Moment hierarchy for a compass-type model on the J₁–J₂ simple cubic lattice, K = (−1, −0.3)

Spins 1/2 with Pauli matrices σ = (X, Y, Z) sit on the infinite J₁–J₂ simple cubic lattice. Its 3D cell has one site (A), and A(1,0,0) is A shifted by (1,0,0) cells. Each cell's nine bonds form two symmetry classes:
class 1, K₁ = −1: x-bonds A–A(1,0,0), A–A(0,1,0), A–A(0,0,1) (first neighbours, making a connected net)
class 2, K₂ = −0.3: y-bonds A–A(1,1,0), A–A(1,−1,0), A–A(1,0,1), A–A(1,0,−1), A–A(0,1,1), A–A(0,1,−1) (second neighbours, making separate nets)
H = Σ K σᵞᵢσᵞⱼ counts each bond once. Here γ is the bond's own axis. Bound the ground-state energy per site, e.

Bounds and proved ranges are rounded outwards (lower ends down, upper ends up). Gaps and percentages come from the printed numbers.

Let k₁, k₂ be the means of ⟨σᵞσᵞ⟩ over each class. Then e = −3k₁ − 1.8 k₂. Squares give a first bound. Products are symmetrized, so that anticommuting strings cancel, and a string outside H is bounded by ±1.
Call A site 0 and A(1,0,0), A(−1,0,0), A(0,1,0), A(0,−1,0), A(0,0,1), A(0,0,−1), A(1,1,0), A(1,−1,0), A(−1,1,0), A(−1,−1,0), A(1,0,1), A(1,0,−1), A(−1,0,1), A(−1,0,−1), A(0,1,1), A(0,1,−1), A(0,−1,1), A(0,−1,−1) sites 1 to 18, with T₁ = X₀X₁+X₀X₂+X₀X₃+X₀X₄+X₀X₅+X₀X₆ and T₂ = Y₀Y₇+Y₀Y₈+Y₀Y₉+Y₀Y₁₀+Y₀Y₁₁+Y₀Y₁₂+Y₀Y₁₃+Y₀Y₁₄+Y₀Y₁₅+Y₀Y₁₆+Y₀Y₁₇+Y₀Y₁₈. For V = −7 + T₁ + 0.33 T₂,
  0 ≤ V² = 49 − 14T₁ − 4.62 T₂ + T₁² + 0.66 T₁T₂ + 0.1089 T₂².
On average T₁ = 6k₁, T₂ = 12k₂, T₁² ≤ 36, T₁T₂ = 0 and T₂² ≤ 96 + 48k₂, so −84k₁ − 50.2128 k₂ ≥ −95.4544.
Multiplying by 1/28 gives e ≥ −3.40909 + R, with the remainder R = −0.00669 k₂ (rounded away from zero). Since k₂ ≤ 1, R ≥ −0.00669. So e ≥ −3.4158.

Any state bounds e from above. These repeat a unit along the given cell vectors, perhaps with commuting or disjoint gates on top, so that interval arithmetic can evaluate them on the infinite lattice.
optimized unit | repeated by | e ≤
one unentangled spin | (1,0,0) (0,1,0) (0,0,1) | −3 + 10⁻⁶
one spin with 9 commuting gates exp(−iθSᶻSᶻ), one a bond, in local axes | (1,0,0) (0,1,0) (0,0,1) | −3.0249
one 16-site cluster | (2,2,0) (2,−1,1) (1,−1,−2) | −3.0084
one 16-site cluster joined by four 4-site gates | (2,2,0) (2,−1,1) (1,−1,−2) | −3.0113

The matrix ⟨P†Q⟩ over any list of operators is positive semidefinite in every state. A ground state averaged over symmetries keeps its energy, so entries can be equated under translations and 48 point operations, and many vanish or coincide by spin symmetries and time reversal. Optimizing over the remaining entries, or moments, is a semidefinite program, whose dual certificate is verified in interval arithmetic. The list is centred on A, with 1 included, and reach is the sum of an operator's sites' distances from the centre, in bonds. For example, with A, A(1,0,0), A(1,1,0), A(−1,0,0) as sites 0 to 3, the matrix's real part includes
P \ Q | X₀ | X₁ | X₃ | iZ₀Y₂
X₀ | 1 | k₁ | k₁ | k₂
X₁ | k₁ | 1 | ⟨X₁X₃⟩ | 0
X₃ | k₁ | ⟨X₁X₃⟩ | 1 | 0
iZ₀Y₂ | k₂ | 0 | 0 | 1

rung | operators added (how many) | moments | e ≥ | relative gap to −3.0249 | uncertified k₁, k₂ | seconds
1 | X, Y, Z to reach 1 (57); H's own bond strings to reach 1 (18) | 15 | −3.2891 | 8.7% | 0.86, 0.39 | <0.1
2 | X, Y, Z to reach 2 (279); H's own bond strings to reach 2 (78) | 108 | −3.2891 | 8.7% | 0.86, 0.39 | 0.3
3 | other Pauli strings on bonds to reach 2 (624) | 530 | −3.0303 | 0.18% | 0.99, 0.04 | 3
4 | other Pauli strings on bonds to reach 3 (2112) | 1933 | −3.0287 | 0.13% | 0.99, 0.04 | 32

Starting from rung 3's −3.0303, each group of operators is either dropped or extended by one shell, and the extensions' gains were used to choose rung 4:
operators | e ≥ if dropped | next reach (how many) | moments | e ≥ if extended
X, Y, Z | −3.0395 | not run | – | –
H's own bond strings | −3.0303 | 3 (264) | 813 | −3.0303
other Pauli strings on bonds | −3.2891 | 3 (2112) | 1933 | −3.0287
Dropping other Pauli strings on bonds costs most, 0.2588 or 4793% of that rung's gap. Of the extensions that were run, that of other Pauli strings on bonds gains most, 0.0016 or 30% of that rung's gap.

Rung 4 raises the −3.4158 worked out above to −3.0287, with a separate certificate that isn't printed. So −3.0287 ≤ e ≤ −3.0249, which is 0.0249 to 0.0287 below the unentangled state's −3. Minimizing and maximizing a mean under rung 3 and e ≤ −3.0249 bounds it too.
symmetry-averaged mean | rung 4, uncertified | best trial state | proved range
k₁ | 0.988 | 0.991 | 0.971 to 0.996
k₂ | 0.036 | 0.029 | 0.021 to 0.062

At other values of K₂, rung 3 and a state with commuting gates, its repeating unit and angles chosen afresh for each row, give these bounds, beside the rung's uncertified means:
K₂ | e ≥ | e ≤ | relative gap | k₁ | k₂
−0.9 | −5.4778 | −5.4704 | 0.14% | 0.05 | 0.98
−0.7 | −4.3033 | −4.2913 | 0.28% | 0.08 | 0.97
−0.5 | −3.1844 | −3.1307 | 1.7% | 0.34 | 0.72
−0.1 | −3.0030 | −3.0025 | 0.017% | 1.00 | 0.01
0.1 | −3.0028 | −3.0024 | 0.013% | 1.00 | −0.01
0.5 | −3.0633 | −3.0535 | 0.32% | 0.98 | −0.04